Which operators carry a lower bound: 6 electrons in 6 orbitals of propiolic acid

Propiolic acid (C₃H₂O₂, SMILES C#CC(=O)O, with its heavy atoms numbered from the left). Bond lengths in Å: C1–C2, C3–O4 1.20; C2–C3 1.44. We keep 6 electrons in 6 atom-centred combinations of RHF/6-31G* orbitals, and freeze the other 30. They are 1 = sp(C2→C3), 2 = sp(C3→C2), 3 = p(C3), 4 = p(O4), 5 = p(C1), 6 = p(C2).

Let a_p and b_p remove an up and a down electron from orbital p, and E_pq = a_p†a_q + b_p†b_q. Then H = Σ h_pq E_pq + ½ Σ (pq|rs) (E_pq E_rs − δ_qr E_ps) is defined by these rounded integrals, with h_pq = h_qp and (pq|rs) = (qp|rs) = (rs|pq). Any others are set to zero. That can drop small repulsion integrals, apart from their mean field, which we add to h. With that and the rounding, this H is only a model of the active space. Energies are in millihartree.
h11 = −2565, h22 = −2514, h33 = −2195, h44 = −2069, h55 = −1557, h66 = −2224, h12 = −554, h34 = −175, h35 = 13, h36 = −112, h45 = −6, h46 = 8, h56 = −153
(11|11) = 832, (11|22) = 543, (11|33) = 396, (11|44) = 261, (11|55) = 310, (11|66) = 633, (22|22) = 870, (22|33) = 641, (22|44) = 359, (22|55) = 218, (22|66) = 398, (33|33) = 643, (33|44) = 381, (33|55) = 189, (33|66) = 317, (44|44) = 801, (44|55) = 150, (44|66) = 217, (55|55) = 630, (55|66) = 361, (66|66) = 648
(12|12) = 15, (13|13) = 3, (15|15) = 3, (16|16) = 81, (23|23) = 73, (24|24) = 2, (26|26) = 3, (34|34) = 7, (36|36) = 4, (56|56) = 7
(11|12) = 20, (11|34) = −5, (11|36) = 3, (11|46) = 4, (11|56) = −23, (22|12) = 14, (22|34) = −11, (22|35) = 4, (22|56) = −11, (33|12) = −7, (33|34) = −2, (33|35) = 4, (33|36) = −8, (33|56) = −6, (44|12) = −13, (44|34) = −3, (44|36) = −5, (44|46) = 2, (44|56) = −2, (55|35) = 4, (55|36) = −5, (55|56) = −9, (66|12) = 3, (66|34) = −3, (66|36) = −4, (66|46) = 4, (66|56) = −10
(12|36) = 5, (13|16) = 7, (13|23) = 3, (13|26) = 2, (15|16) = −12, (15|23) = −3, (16|23) = 21, (16|24) = −2, (16|26) = 4, (23|24) = −6, (23|26) = 8

E₀ is the lowest energy of this finite-basis H for 6 electrons with total spin 0. ⟨H⟩ is linear in the moments γ_pq = ⟨E_pq⟩ and Γ(pq|rs) = ⟨E_pq E_rs⟩ − δ_qr γ_ps, the spin-free one- and two-electron reduced density matrices (RDMs). As H is real, we can take the state to be real, with γ_pq = γ_qp and Γ(pq|rs) = Γ(rs|pq) = Γ(qp|sr). Minimizing ⟨H⟩ over all values of the moments that meet a chosen set of necessary conditions is a semidefinite program, and gives a lower bound (the variational 2-RDM method, or bootstrap).

Our operators are the excitations E_pq, the triplet excitations M_pq = √6 b_p†a_q, the singlet pairs S_pq = b_q a_p + b_p a_q, the triplet pairs T_pq = √6 a_q a_p, the hole pairs S† and T†, and c_p = √2 a_p and c†. The square roots only clear fractions. Averaging a state over all directions of its spin leaves γ and Γ unchanged, so we always do so, for trial states too. Then γ and Γ determine the averages of our operators' products. Normal ordering gives
⟨E_pq†E_rs⟩ = δ_pr γ_qs + Γ(qp|rs)
⟨S_pq†S_rs⟩ = Γ(pr|qs) + Γ(ps|qr)
⟨T_pq†T_rs⟩ = Γ(pr|qs) − Γ(ps|qr)
For holes, add 2δ_pq w_rs + 2δ_rs w_pq − δ_ps w_rq − δ_rq w_ps to each Γ(pq|rs), where w = δ − γ.

The N-representability conditions that we impose are:
- Sum rules, two for the number of electrons and one for the total spin: Σ γ_pp = 6, Σ_r Γ(pq|rr) = 5γ_pq and Σ_r Γ(pr|rq) = −γ_pq.
- Box bounds: 0 ≤ γ_pp ≤ 2, 0 ≤ Γ(pp|qq) ≤ 4, and any other γ is within ±1 and Γ within ±2.
- ⟨A†A⟩ ≥ 0 for each single operator A above.
- The square O†O has ⟨O†O⟩ ≥ 0 for every real combination O of the operators in a chosen basis, so that their moment matrix ⟨A†B⟩ is positive semidefinite. It has a block for each type of operator, and the constant 1 counts as type E. Complete blocks give the P (S, T), Q (S†, T†) and G (E, M) conditions.

This H is small enough to diagonalize, so we do that first. To make a trial state, we take the main kets of the exact lowest state, and optimize and round their amplitudes. This trial state, which we don't normalize, gives an upper bound. In its kets, pq creates the singlet pair a_p†b_q† + a_q†b_p†, and pp creates a_p†b_p†.
ψ = 50|12 44 56⟩ + 44|11 44 56⟩ + 44|22 44 56⟩ + 42|12 34 56⟩ + 41|12 44 66⟩ + 38|11 34 56⟩ + 38|22 44 66⟩ + 34|11 44 66⟩ + 33|22 34 56⟩ + 32|12 34 66⟩ + 30|12 44 55⟩ + 28|11 34 55⟩ + 28|11 34 66⟩ + 28|11 44 55⟩ + 28|12 34 55⟩ + 28|22 34 66⟩ + 25|22 44 55⟩ + 22|22 34 55⟩ + 17|12 33 56⟩ + 16|11 33 56⟩ + 16|11 35 44⟩ + 14|12 35 44⟩ − 13|11 33 45⟩ + 13|22 33 56⟩ + 12|11 33 55⟩ + 12|12 33 55⟩ + 12|12 33 66⟩ + 11|11 33 66⟩ + 11|11 36 44⟩ − 11|12 33 45⟩ + 11|12 36 44⟩ + 10|22 33 66⟩ + 10|22 35 44⟩ − 9|11 33 46⟩ − 8|12 33 46⟩ − 8|12 45 66⟩ + 8|22 33 55⟩ + 8|22 36 44⟩ − 8|22 45 66⟩ − 7|22 33 45⟩ − 6|11 45 66⟩ + 5|12 46 55⟩ − 5|22 33 46⟩ + 5|22 46 55⟩ − 4|11 36 45⟩ + 4|11 46 55⟩ − 4|12 36 45⟩ − 3|22 36 45⟩ + 2|14 23 56⟩ + 2|16 25 34⟩ − |12 35 66⟩ + |12 36 55⟩
Its energy is U ≈ −9398.356, and its correlation energy, counted from the determinant of its most occupied natural orbitals, is 59. The orbitals hold 1.04, 0.96, 0.68, 1.36, 0.92 and 1.03 electrons, each rounded separately. By the gap we mean U minus the lower bound, and by a gain or loss a rise or fall of the lower bound. We also use E₀ to judge our progress and decide when to stop.

We start with all 157 operators in the basis. The bound is then −9407.41, and the gap is 9.05. Adding the T1 and T2 conditions as well, ⟨O†O + OO†⟩ ≥ 0 for every cubic O, would leave 3.13. The question is which of our operators the bound needs, if we let the gap grow to a limit of about 30. Choices are made before rounding, and ties or very near ties are broken arbitrarily. Gains, losses and computed bounds follow from the rounded gaps, so a very small gain or loss shows as zero. Moments, matrix entries, weights and other diagnostics are each rounded from unrounded values, so they can disagree in the last digits, or show as zero when small. Numbers are computed in floating point unless they are called proved. Proved bounds are rounded outwards, and the windows between them come from the printed numbers, as do percentages. By the minimizer we mean the optimal moments, taken near their analytic centre if they aren't unique.

Leaving aside the smallest blocks:
block | operators | gap without it | gap with no other block
E | 37 | 104.6 | 99.3
M | 36 | 14.46 | 358
S | 21 | 10.67 | 1502
S† | 21 | 11.75 | 1552
T | 15 | 9.29 | 2385
T† | 15 | 9.07 | 2440

The dual solution is a certificate: it writes ⟨H⟩ as the bound plus nonnegative terms, such as weighted squares. A term's slack is its value in ψ, so the slacks add up to the gap and show where the bound, or ψ, falls short. In a tight certificate, an operator's square can therefore have a large weight only if the operator nearly annihilates ψ. A certificate's split into squares isn't unique, so squares that we quote in different places can come from different splits.

These are some of the certificate's main squares:
weight | operator | slack
475 | E11 + 0.7 E66 + 0.44 E55 − 2.75 + … | 0.6
398 | E22 + 0.45 E12 − 0.4 E21 − 1.68 + … | 0.8
343 | E55 + 0.31 E66 + 0.27 E65 − 1.37 + … | 0.6
74 | E16 + 0.46 E26 − 0.43 E52 + 0.39 E23 + … | 1.1
69 | S12† + 0.62 S11† + 0.54 S22† + 0.18 S66† + … | 0.5
59 | M22 + 0.52 M12 + 0.37 M43 + 0.37 M55 + … | 0.5
30 | M11 + 0.66 M21 − 0.5 M12 + 0.23 M56 + … | 0.3
27 | M33 + 0.71 M43 − 0.62 M34 + 0.38 M66 + … | 0.2
The sum E55 + E66 counts the electrons in p(C1) and p(C2) together, and that number fluctuates much less than its parts: its variance is 0.058 in ψ, against 0.36 for E66 alone.
The operator E22 − E21 takes an electron from the antibonding combination of sp(C3→C2) and sp(C2→C3), φ2 − φ1 (where φ_p is orbital p), which holds only 0.012 electrons. So its square averages to only 0.039 in ψ, against 1.4 for E22 alone.
The operator E16 + E26 puts an electron into the bonding combination of sp(C2→C3) and sp(C3→C2), φ1 + φ2, which already holds 1.99 electrons. So its square averages to only 0.014 in ψ, against 0.49 for E16 alone.

We first remove the whole of blocks T†, c and c†, which leaves a gap of 9.07. We then try removing each operator in turn, and drop E44, E45, M13, M14, M15, M16, M23, M24, M25, M26, M31, M32, M41, M42, M44, M51, M52, M61, M62, M63, S14, S15, S16, S25, S26, S14†, S24†, S46†, T13, T14, T15, T16, T23, T24, T25, T26 and T35, which add little. That leaves a gap of 9.22. From here we remove one operator at a time. Removing an operator is like adding an infinite ε to its diagonal entry in the moment matrix. As ε grows, the bound falls at the rate Z, the operator's diagonal entry in the certificate's Gram matrix. But Z shrinks as other operators take over, at first over the range r = −Z/(dZ/dε). So Zr is a rough guide to the loss. It is usually too low, and far too low if the others can't take over fully. One extra solve gives Z and r for every operator, from the interior-point solver's Hessian on the central path at a barrier weight of gap/200. The first time, we try every removal by solving again. After that we try the four with the least Zr, five at random, and those that lost least when last tried. We take the one that loses least, and the tables show it with a random sample of the others that we tried.

Next we remove these, with the gap after each: S25† → 9.23; S13 → 9.24; S23 → 9.24; S24 → 9.24; S46 → 9.27; S15† → 9.34; M64 → 9.42.

With 86 operators left, the gap is 9.42. We try 11 removals, and show 6.
operator | Z | r | Zr | loss
E26 | 16 | 0.023 | 0.37 | 0.51
M36 | 1.9 | 0.074 | 0.14 | 0.10
S35 | 4.5 | 0.019 | 0.086 | 0.10
S36 | 3.9 | 0.037 | 0.14 | 0.14
S45† | 3.3 | 0.031 | 0.10 | 0.12
S55† | 13 | 0.0073 | 0.095 | 0.17
We remove M36, which moves an electron from p(C2) to p(C3) and flips its spin. That makes the constant matter more: its loss rises from 3.18 to 4.71.

Next we remove these, with the gap after each: S35 → 9.60; S45† → 9.69; S45 → 9.85; S44 → 9.94; S55 → 10.01.

With 80 operators left, the gap is 10.01. We try 15 removals, and show 7.
operator | Z | r | Zr | loss
E22 | 477 | 0.0071 | 3.4 | 9.03
E41 | 16 | 0.0088 | 0.14 | 0.40
E54 | 1.5 | 0.078 | 0.12 | 0.27
E64 | 3.8 | 0.045 | 0.17 | 0.20
M53 | 1.8 | 0.12 | 0.22 | 0.52
S34† | 20 | 0.013 | 0.26 | 0.23
S55† | 7.8 | 0.014 | 0.11 | 0.44
We remove E64, which moves an electron from p(O4) to p(C2).

Next we remove S35†, which leaves a gap of 10.49.

With 78 operators left, the gap is 10.49. We try 13 removals, and show 6.
operator | Z | r | Zr | loss
E54 | 0.81 | 0.12 | 0.10 | 0.18
M43 | 45 | 0.027 | 1.2 | 2.39
M54 | 1.0 | 0.19 | 0.19 | 0.44
S22 | 13 | 0.015 | 0.20 | 0.28
S13† | 5.3 | 0.020 | 0.11 | 0.60
S66† | 14 | 0.029 | 0.41 | 2.02
We remove E54, which moves an electron from p(O4) to p(C1).

Next we remove these, with the gap after each: S22 → 10.97; S34 → 11.25; M54 → 11.50; T46 → 11.65; M45 → 11.99.

With 72 operators left, the gap is 11.99. We try 11 removals, and show 7.
operator | Z | r | Zr | loss
E13 | 21 | 0.024 | 0.50 | 0.89
E52 | 21 | 0.016 | 0.34 | 1.01
M46 | 2.5 | 0.26 | 0.65 | 1.71
S33 | 0.83 | 0.25 | 0.21 | 0.65
S13† | 5.9 | 0.022 | 0.13 | 0.64
S55† | 9.4 | 0.030 | 0.28 | 0.32
T34 | 6.0 | 0.024 | 0.14 | 0.41
We remove S55†, which puts a singlet pair into p(C1).
The new minimizer has Γ(15|15) = −0.04 (0.00 in ψ; coefficient 3 in ⟨H⟩, counting every term with this moment) and Γ(15|25) = −0.019 (0.000 in ψ; coefficient 0 in ⟨H⟩). For A = S11†, B = S55†, C = S12† and D = S56†,
⟨A†A⟩ = 4 − 4γ11 + 2Γ(11|11) = 0.777
⟨A†B⟩ = 2Γ(15|15) = −0.087, ⟨B†B⟩ = 4 − 4γ55 + 2Γ(55|55) = 0.818
⟨A†C⟩ = −2γ12 + 2Γ(11|12) = −0.932, ⟨B†C⟩ = 2Γ(15|25) = −0.038, ⟨C†C⟩ = 2 − γ11 − γ22 + Γ(11|22) + Γ(12|21) = 1.140
⟨A†D⟩ = 2Γ(15|16) = 0.036, ⟨B†D⟩ = −2γ56 + 2Γ(55|56) = −1.010, ⟨C†D⟩ = Γ(15|26) + Γ(16|25) = 0.042, ⟨D†D⟩ = 2 − γ55 − γ66 + Γ(55|66) + Γ(56|65) = 1.30
So O = A + 0.9B + 0.8C + 0.6D has ⟨O†O⟩ = −0.073, against 0.045 in ψ.

With 71 operators left, the gap is 12.31. We try 12 removals, and show 7.
operator | Z | r | Zr | loss
E36 | 22 | 0.18 | 4.0 | 16.42
E41 | 21 | 0.0092 | 0.19 | 0.33
E56 | 30 | 0.24 | 7.2 | 11.59
M53 | 0.93 | 0.53 | 0.49 | 1.11
S13† | 6.3 | 0.021 | 0.13 | 0.65
S23† | 7.6 | 0.022 | 0.17 | 0.79
T45 | 0.32 | 0.44 | 0.14 | 0.26
We remove T45, which takes a triplet pair from p(O4) and p(C1).
The new minimizer has Γ(45|56) = −0.228 (−0.19 in ψ; coefficient 0 in ⟨H⟩), Γ(46|55) = 0.043 (0.00 in ψ; coefficient 0 in ⟨H⟩), Γ(44|55) = 1.21, Γ(45|54) = −0.50, Γ(55|66) = 0.638 and Γ(56|65) = 0.608. For O = T56 + 0.16 T45,
⟨O†O⟩ = [Γ(55|66) − Γ(56|65)] + 0.0256[Γ(44|55) − Γ(45|54)] + 0.32[Γ(45|56) − Γ(46|55)] = 0.0300 + 0.0438 − 0.0867 = −0.0129, against 0.017 in ψ.

Next we remove E41, which leaves a gap of 12.79.

With 69 operators left, the gap is 12.79. We try 18 removals, and show 9.
operator | Z | r | Zr | loss
E25 | 48 | 0.014 | 0.67 | 1.14
E31 | 17 | 0.047 | 0.80 | 5.92
E51 | 8.8 | 0.031 | 0.27 | 6.48
E62 | 15 | 0.024 | 0.36 | 0.70
S33 | 1.1 | 0.28 | 0.31 | 0.92
S13† | 6.9 | 0.020 | 0.14 | 0.59
S23† | 8.3 | 0.021 | 0.17 | 0.73
S44† | 52 | 0.030 | 1.6 | 0.90
T34 | 5.4 | 0.025 | 0.14 | 0.44
We remove T34, which takes a triplet pair from p(C3) and p(O4).
The new minimizer has Γ(36|45) = 0.02 (−0.03 in ψ; coefficient 0 in ⟨H⟩) and Γ(34|63) = 0.27 (0.22 in ψ; coefficient 0 in ⟨H⟩). For A = T56, B = T34 and C = T36,
⟨A†A⟩ = Γ(55|66) − Γ(56|65) = 0.03
⟨A†B⟩ = Γ(35|46) − Γ(36|45) = 0.005, ⟨B†B⟩ = Γ(33|44) − Γ(34|43) = 0.20
⟨A†C⟩ = Γ(35|66) − Γ(36|65) = −0.17, ⟨B†C⟩ = Γ(33|46) − Γ(34|63) = −0.41, ⟨C†C⟩ = Γ(33|66) − Γ(36|63) = 0.89
So O = A + 0.9B + 0.6C has ⟨O†O⟩ = −0.13, against 0.018 in ψ.

Next we remove T12, which leaves a gap of 13.70.

With 67 operators left, the gap is 13.70. We try 9 removals, and show 7.
operator | Z | r | Zr | loss
E24 | 11 | 0.020 | 0.22 | 0.59
E42 | 11 | 0.026 | 0.29 | 0.81
E52 | 17 | 0.013 | 0.22 | 0.62
E53 | 11 | 0.10 | 1.1 | 3.84
E56 | 31 | 0.23 | 7.1 | 11.66
S13† | 6.4 | 0.022 | 0.14 | 0.46
S26† | 15 | 0.026 | 0.39 | 0.56
We remove S13†, which puts a singlet pair into sp(C2→C3) and p(C3).
The new minimizer has γ36 = 0.277 (0.244 in ψ; coefficient −224 in ⟨H⟩) and Γ(13|62) = −0.141 (−0.109 in ψ; coefficient 4 in ⟨H⟩). For A = S16†, B = S23†, C = S13† and D = S26†,
⟨A†A⟩ = 2 − γ11 − γ66 + Γ(11|66) + Γ(16|61) = 0.387
⟨A†B⟩ = Γ(12|63) + Γ(13|62) = 0.049, ⟨B†B⟩ = 2 − γ22 − γ33 + Γ(22|33) + Γ(23|32) = 0.610
⟨A†C⟩ = −γ36 + Γ(11|36) + Γ(13|61) = −0.129, ⟨B†C⟩ = −γ12 + Γ(12|33) + Γ(13|32) = −0.644, ⟨C†C⟩ = 2 − γ11 − γ33 + Γ(11|33) + Γ(13|31) = 0.69
⟨A†D⟩ = −γ12 + Γ(12|66) + Γ(16|62) = −0.471, ⟨B†D⟩ = −γ36 + Γ(22|36) + Γ(23|62) = −0.148, ⟨C†D⟩ = Γ(12|36) + Γ(16|32) = 0.169, ⟨D†D⟩ = 2 − γ22 − γ66 + Γ(22|66) + Γ(26|62) = 0.59
So O = A + B + 0.9C + 0.8D has ⟨O†O⟩ = −0.11, against 0.028 in ψ.

Next we remove these, with the gap after each: S23† → 14.28; S16† → 14.28; S26† → 14.28.

With 63 operators left, the gap is 14.28. We try 11 removals, and show 8.
operator | Z | r | Zr | loss
E14 | 29 | 0.011 | 0.32 | 0.34
E42 | 11 | 0.025 | 0.28 | 0.73
E52 | 15 | 0.012 | 0.18 | 0.49
M34 | 7.5 | 0.085 | 0.64 | 1.34
S12 | 12 | 0.022 | 0.26 | 0.55
S56 | 13 | 0.086 | 1.1 | 1.35
S22† | 19 | 0.021 | 0.40 | 0.56
T36 | 1.3 | 0.31 | 0.40 | 0.28
We remove T36, which takes a triplet pair from p(C3) and p(C2).
The new minimizer has Γ(36|65) = 0.190 (0.160 in ψ; coefficient 0 in ⟨H⟩), Γ(55|66) = 0.632 (0.640 in ψ), Γ(35|66) = 0.000 (0.012 in ψ; coefficient 0 in ⟨H⟩), Γ(33|66) = 0.66, Γ(36|63) = −0.23 and Γ(56|65) = 0.606. For O = T56 + 0.2 T36,
⟨O†O⟩ = [Γ(55|66) − Γ(56|65)] + 0.04[Γ(33|66) − Γ(36|63)] + 0.4[Γ(35|66) − Γ(36|65)] = 0.0260 + 0.0356 − 0.0760 = −0.0144, against 0.0095 in ψ.

Next we remove T56, which leaves a gap of 14.56.

With 61 operators left, the gap is 14.56. We try 10 removals, and show 6.
operator | Z | r | Zr | loss
E14 | 29 | 0.011 | 0.32 | 0.36
E15 | 26 | 0.025 | 0.65 | 6.77
E23 | 66 | 0.038 | 2.5 | 7.93
E24 | 12 | 0.019 | 0.23 | 0.42
E42 | 10 | 0.022 | 0.22 | 0.70
S22† | 19 | 0.021 | 0.40 | 0.55
We remove E14, which moves an electron from p(O4) to sp(C2→C3).
The new minimizer has Γ(14|52) = 0 (0.08 in ψ; coefficient 0 in ⟨H⟩) and Γ(14|51) = 0.03 (0.09 in ψ; coefficient 0 in ⟨H⟩). For A = E14, B = E15, C = E25 and D = E24,
⟨A†A⟩ = γ44 + Γ(14|41) = 0.60
⟨A†B⟩ = γ45 + Γ(14|51) = −0.14, ⟨B†B⟩ = γ55 + Γ(15|51) = 0.49
⟨A†C⟩ = Γ(14|52) = 0, ⟨B†C⟩ = Γ(15|52) = −0.45, ⟨C†C⟩ = γ55 + Γ(25|52) = 0.43
⟨A†D⟩ = Γ(14|42) = −0.67, ⟨B†D⟩ = Γ(15|42) = 0.08, ⟨C†D⟩ = γ45 + Γ(24|52) = −0.09, ⟨D†D⟩ = γ44 + Γ(24|42) = 0.75
So O = A + 0.9B + 0.9C + 0.8D has ⟨O†O⟩ = −0.24, against 0.031 in ψ.

Next we remove E52, which leaves a gap of 15.48.

With 59 operators left, the gap is 15.48. We try 17 removals, and show 7.
operator | Z | r | Zr | loss
E13 | 25 | 0.055 | 1.4 | 5.86
E24 | 1.6 | 0.15 | 0.24 | 1.09
E33 | 179 | 0.024 | 4.3 | 111.7
E62 | 24 | 0.034 | 0.82 | 0.94
S12 | 14 | 0.021 | 0.29 | 0.51
S33† | 27 | 0.062 | 1.7 | 4.39
S66† | 17 | 0.052 | 0.88 | 2.10
We remove S12, which takes a singlet pair from sp(C2→C3) and sp(C3→C2).
The new minimizer has Γ(16|16) = −0.04 (0.00 in ψ; coefficient 81 in ⟨H⟩) and Γ(16|26) = 0.019 (0.000 in ψ; coefficient 8 in ⟨H⟩). For A = S11, B = S12, C = S66 and D = S56,
⟨A†A⟩ = 2Γ(11|11) = 0.943
⟨A†B⟩ = 2Γ(11|12) = 1.032, ⟨B†B⟩ = Γ(11|22) + Γ(12|21) = 1.138
⟨A†C⟩ = 2Γ(16|16) = −0.077, ⟨B†C⟩ = 2Γ(16|26) = 0.039, ⟨C†C⟩ = 2Γ(66|66) = 0.758
⟨A†D⟩ = 2Γ(15|16) = 0.003, ⟨B†D⟩ = Γ(15|26) + Γ(16|25) = 0.109, ⟨C†D⟩ = 2Γ(56|66) = 0.943, ⟨D†D⟩ = Γ(55|66) + Γ(56|65) = 1.24
So O = A − 0.9B + 0.6C − 0.4D has ⟨O†O⟩ = −0.033, against 0.019 in ψ.

Next we remove these, with the gap after each: S11 → 16.18; E25 → 16.62.

With 56 operators left, the gap is 16.62. We try 10 removals, and show 6.
operator | Z | r | Zr | loss
E51 | 3.9 | 0.13 | 0.51 | 9.20
S33 | 1.0 | 0.31 | 0.31 | 0.61
S36 | 3.6 | 0.23 | 0.83 | 0.67
S11† | 27 | 0.022 | 0.59 | 1.38
S34† | 33 | 0.051 | 1.7 | 0.95
S44† | 50 | 0.031 | 1.6 | 0.76
We remove S33, which takes a singlet pair from p(C3).
The new minimizer has Γ(36|36) = −0.04 (0.02 in ψ; coefficient 4 in ⟨H⟩) and Γ(36|66) = 0.132 (0.107 in ψ; coefficient −8 in ⟨H⟩). For A = S66, B = S56, C = S33 and D = S36,
⟨A†A⟩ = 2Γ(66|66) = 0.75
⟨A†B⟩ = 2Γ(56|66) = 0.945, ⟨B†B⟩ = Γ(55|66) + Γ(56|65) = 1.25
⟨A†C⟩ = 2Γ(36|36) = −0.078, ⟨B†C⟩ = 2Γ(35|36) = 0.05, ⟨C†C⟩ = 2Γ(33|33) = 0.26
⟨A†D⟩ = 2Γ(36|66) = 0.26, ⟨B†D⟩ = Γ(35|66) + Γ(36|65) = 0.19, ⟨C†D⟩ = 2Γ(33|36) = 0.18, ⟨D†D⟩ = Γ(33|66) + Γ(36|63) = 0.42
So O = A − 0.7B + 0.6C − 0.5D has ⟨O†O⟩ = −0.13, against 0.070 in ψ.

Next we remove these, with the gap after each: S36 → 17.31; S56 → 17.31; S66 → 17.31; S44† → 18.18; S34† → 19.18; S22† → 20.24.

With 49 operators left, the gap is 20.24. We try 23 removals, and show 7.
operator | Z | r | Zr | loss
E34 | 17 | 0.44 | 7.5 | 19.6
E53 | 12 | 0.17 | 2.0 | 8.84
E65 | 27 | 0.15 | 4.1 | 12.9
M35 | 0.92 | 0.53 | 0.49 | 2.56
M53 | 2.9 | 1.0 | 2.9 | 8.08
S36† | 6.0 | 0.47 | 2.8 | 4.93
S56† | 7.7 | 0.23 | 1.8 | 1.53
We remove S56†, which puts a singlet pair into p(C1) and p(C2).
The new minimizer has Γ(36|36) = −0.13 (0.02 in ψ; coefficient 4 in ⟨H⟩) and γ36 = 0.30 (0.24 in ψ; coefficient −224 in ⟨H⟩). For A = S66†, B = S56†, C = S36† and D = S33†,
⟨A†A⟩ = 4 − 4γ66 + 2Γ(66|66) = 0.65
⟨A†B⟩ = −2γ56 + 2Γ(56|66) = −0.848, ⟨B†B⟩ = 2 − γ55 − γ66 + Γ(55|66) + Γ(56|65) = 1.30
⟨A†C⟩ = −2γ36 + 2Γ(36|66) = −0.31, ⟨B†C⟩ = −γ35 + Γ(35|66) + Γ(36|65) = 0.10, ⟨C†C⟩ = 2 − γ33 − γ66 + Γ(33|66) + Γ(36|63) = 0.73
⟨A†D⟩ = 2Γ(36|36) = −0.25, ⟨B†D⟩ = 2Γ(35|36) = −0.05, ⟨C†D⟩ = −2γ36 + 2Γ(33|36) = −0.44, ⟨D†D⟩ = 4 − 4γ33 + 2Γ(33|33) = 1.39
So O = A + 0.6B + 0.5C + 0.3D has ⟨O†O⟩ = −0.14, against 0.088 in ψ.

Next we remove these, with the gap after each: S36† → 25.17; S12† → 29.37; S11† → 29.37; S33† → 29.37; S66† → 29.37.

Every removal that we try now would take the gap past our limit, so we stop. A check of all the removals shows that the cheapest, of M46, would raise it to 33.9. We end with these 43 operators, for which the bound is −9427.73 and the gap is 29.37:
Block E: all but E14, E25, E41, E44, E45, E52, E54 and E64
Block M: M11, M12, M21, M22, M33, M34, M35, M43, M46, M53, M55, M56, M65, M66

Losses don't add. Two operators that can stand in for each other lose more together than the sum, and two that need each other lose less. We try a random 40 of the 679 pairs that share an orbital or a block. These are the three that lose most relative to the sum, the two that lose least, and three more at random:
A | B | without A | without B | without both
E21 | M21 | 35.7 | 16.0 | 94.0
E26 | E43 | 15.6 | 29.9 | 51.9
E31 | E62 | 14.6 | 13.9 | 40.9
E34 | M43 | 21.9 | 28.5 | 125.1
M12 | M21 | 15.0 | 16.0 | 23.1
M33 | M34 | 29.7 | 14.7 | 31.2
M34 | M66 | 14.7 | 7.6 | 22.3
M46 | M56 | 4.5 | 14.0 | 17.7

The sum-of-squares certificate for the conditions that we chose, rounded to rational numbers and verified in exact arithmetic, proves E₀ ≥ −9427.73. These are some of its main squares:
weight | operator | slack
832 | E11 + 0.66 E66 + 0.58 E22 − 3.01 + … | 2.1
466 | E55 + 0.52 E66 − 0.2 E56 − 1.74 + … | 1.3
426 | E22 + 0.46 E12 + 0.41 E33 − 1.46 + … | 1.6
92 | M11 + 0.45 M66 + 0.43 M33 − 0.39 M12 + … | 0.6
90 | E32 − 0.69 E31 + 0.39 E23 + 0.24 E42 + … | 2.2
64 | M22 + 0.67 M12 − 0.53 M21 + 0.46 M43 + … | 0.7
The sum E11 + E22 counts the electrons in sp(C2→C3) and sp(C3→C2) together, and that number fluctuates much less than its parts: its variance is 0 in ψ, against 0.44 for E11 alone.

With the trial state, we have proved −9427.73 ≤ E₀ ≤ −9398.35, a window of 29.38, or 50% of ψ's correlation energy. Our earlier diagonalization gave E₀ ≈ −9401.40, so the lower bound is off by 26.33 and the upper by 3.05.